A moment bootstrap for the Kondo–Hubbard model on the dimerized chain at n = 1/4

Spin-½ electrons move on an infinite one-dimensional lattice with sites A and B in each cell. Each site i also has a localized spin ½, labelled i′. Each cell's bonds, with the far end's cell offset in brackets, are of two types:
  α (strong): A–B, with t = 1
  β (weak): B–A(1), with t = 0.5
Each site has two bonds.

  H = −Σ_bonds t T_ij + Σ_sites [U d_i + J_K S_i·S_i′],

with T_ij = Σ_σ (c†_iσ c_jσ + h.c.), n_i = n_i↑ + n_i↓, d_i = n_i↑ n_i↓ and S_i the spin at i. Here U = 12 and J_K = 6. There are n = 1/4 electrons per site, or 1/2 per cell, and e is the ground-state energy per site. Which families of operators raise the lower bound on e most?

Bounds on e are rounded outwards (lower ones down, upper ones up). Gaps and percentages come from the rounded bounds.

For any operators O_a, the matrix ⟨O_a† O_b⟩ is positive semidefinite. The expectation values (moments) of a ground state averaged over the symmetries of H obey this. So the least energy of all symmetric moments that do, and that have the given density, is a lower bound, which a sum of squares certifies. Sites are named by position, so B1 is site B of cell 1. The equation of motion
  [c↑(A1), H] = −0.5 c↑(B0) + 12 n↓(A1) c↑(A1) − c↑(B1) + 3(S(A1′)·σ c(A1))↑
suggests which O to try, with σ the Pauli matrices.

Positive density matrices on single bonds, kept throughout, give e ≥ −1.36716. At that optimum the amplitudes g = ⟨c†_i↑ c_j↑⟩ around the unprimed orbital of a site have Σg² = 2 × 0.094² ≈ 0.018, within Pauli's limit ⟨n↑⟩(1 − ⟨n↑⟩) = 0.125 × 0.875 ≈ 0.109. Operators are taken from windows: those of radius 0 to 4, counted in bonds, around the site A0 hold 1, 3, 5, 7 and 9 sites. Taking as O every c_i and c†_i in the largest window gains nothing at this precision. That optimum has Σg² = 2 × 0.094² ≈ 0.018. The orbital is empty, spin up, spin down or doubly occupied with probabilities 0.750, 0.125, 0.125 and 0, for which Cauchy–Schwarz allows 0.125(√0.750 + √0)² ≈ 0.094. Adding b_iσ = (2n_i,−σ − 1)c_iσ and S_i′ c_i gives −1.35348. With windows of radius 0, 1, 2, 3 and 4 this bound is −1.36716, −1.36716, −1.35515, −1.35418 and −1.35348.

Upper bounds come from trial states. Uncorrelated sites, filled at random so as to minimize just the on-site terms, have energy −1.125. A Fermi sea among frozen local spins (a net spin of 0.38 per site) gives e ≤ −0.71717. Matrix-product states of bond dimension 16, 40 and 100 give e ≤ −1.33305, −1.33319 and −1.33320, the last with Sᶻ = 3/4 per cell. A gap is the distance from a lower bound to −1.33320, relative to the energy −1.125 + 1.33320 = 0.20820 gained over the uncorrelated sites.

Each round now tries every remaining family and keeps the best. One-site operators fill the window of radius 3, and the others that of radius 2, which has 4 bonds. Here a pair i, j is a bond; a triple i, j, k is any three connected sites; l is two bonds from i; ñ_i = n_i − 1. Adjoints and all spin components are included, and an index may be primed. A ground state also has ⟨[H, O]⟩ = 0, which is tried for number-conserving O of low degree whose equation needs no new moments. Trials above a size limit were skipped. Each entry is the rise of the rounded lower bound, in percent of the distance 0.02028 from −1.35348 to the upper bound, and 0 stands for anything under 0.05.
family | new moments at first | round 1 | round 2 | round 3 | round 4 | round 5 | round 6
{n_i, n_i², S_i S_i′, S_i, c†_i c_j} | 152 | 0 | 0 | 0.1 | 0.1 | 0.4 | 0.2
{c_i c_i, c_i c_j} | 23 | 0 | 0 | 0 | 0 | 0.3 | 0.2
ñ_i c_j | 74 | 2.6 | 2.5 | 2.7 | kept | kept | kept
S_i c_j | 253 | 14.3 | kept | kept | kept | kept | kept
c†_i c_j c_j | 73 | 0.7 | 4.0 | 2.3 | 2.9 | kept | kept
{c†_i b_j, b†_i b_j} | 99 | 0 | 0 | 0 | 0 | 0 | 0
ñ_i b_j | 74 | 2.6 | 2.2 | 2.4 | 0.1 | 0 | not tried
c†_i c_j c_k | 256 | 0 | 0.7 | 0.9 | 1.6 | 2.2 | kept
c_i c_l | 8 | 0 | 0 | 0 | 0 | 0 | 0
S_i c_l | 219 | 13.3 | 6.2 | kept | kept | kept | kept
⟨[H, O]⟩ = 0 | 0 | 0 | 0 | 0 | 0 | 0.6 | 0.1
Once S_i c_j is in, the gain from c†_i c_j c_j grows from 0.7% to 4.0%. Most of what ñ_i b_j offered in round 3 is also supplied by ñ_i c_j.

In the ladder each row adds to those above it. The last columns are some uncertified means at one optimum. Sums and limits use their unrounded values.
added | moments | largest matrix | seconds for this solve alone | lower bound | gap | S_i·S_i′ | T_ij on α | T_ij on β | Σg² | its Cauchy–Schwarz limit
bonds only | 69 | 10 | <0.1 | −1.36716 | 16% | −0.181 | 0.378 | 0.378 | 0.018 | 0.094
c_i | 79 | 10 | <0.1 | −1.36716 | 16% | −0.181 | 0.378 | 0.378 | 0.018 | 0.094
{b_i, S_i′ c_i} | 151 | 27 | <0.1 | −1.35348 | 9.7% | −0.182 | 0.356 | 0.328 | 0.015 | 0.094
S_i c_j | 404 | 43 | 0.2 | −1.35059 | 8.4% | −0.183 | 0.351 | 0.318 | 0.014 | 0.094
S_i c_l | 697 | 55 | 0.4 | −1.34933 | 7.7% | −0.183 | 0.350 | 0.314 | 0.014 | 0.094
ñ_i c_j | 833 | 63 | 0.7 | −1.34878 | 7.5% | −0.183 | 0.349 | 0.312 | 0.014 | 0.094
c†_i c_j c_j | 983 | 71 | 0.7 | −1.34819 | 7.2% | −0.183 | 0.348 | 0.310 | 0.014 | 0.094
c†_i c_j c_k | 1408 | 89 | 3 | −1.34774 | 7.0% | −0.183 | 0.347 | 0.308 | 0.013 | 0.094
{n_i, n_i², S_i S_i′, S_i, c†_i c_j} | 1504 | 89 | 3 | −1.34769 | 7.0% | −0.183 | 0.347 | 0.308 | 0.013 | 0.094
all the others at once | 1950 | 97 | 7 | −1.34763 | 6.9% | −0.183 | 0.347 | 0.308 | 0.013 | 0.094

From the bound −1.34769 after round 6, leaving out {b_i, S_i′ c_i} costs 0.00791; S_i c_j costs 0.00252; c_i costs 0.00130; S_i c_l costs 0.00085; ñ_i c_j costs 0.00078; c†_i c_j c_j costs 0.00072; c†_i c_j c_k costs 0.00042; {n_i, n_i², S_i S_i′, S_i, c†_i c_j} costs 0.00005.

The gap 0.01443 of the best bound splits among the terms of H by the difference of their uncertified means:
term | coefficient per site | mean in the bound | in the best trial state | part of the gap
S_i·S_i′ | 6 | −0.18283 | −0.18248 | 0.0021
d_i | 12 | 0.00000 | 0.00001 | 0.0001
T_ij on α bonds | −0.5 | 0.34725 | 0.34221 | 0.0025
T_ij on β bonds | −0.25 | 0.30811 | 0.26921 | 0.0097

Result: −1.34763 ≤ e ≤ −1.33320, a gap of 6.9%.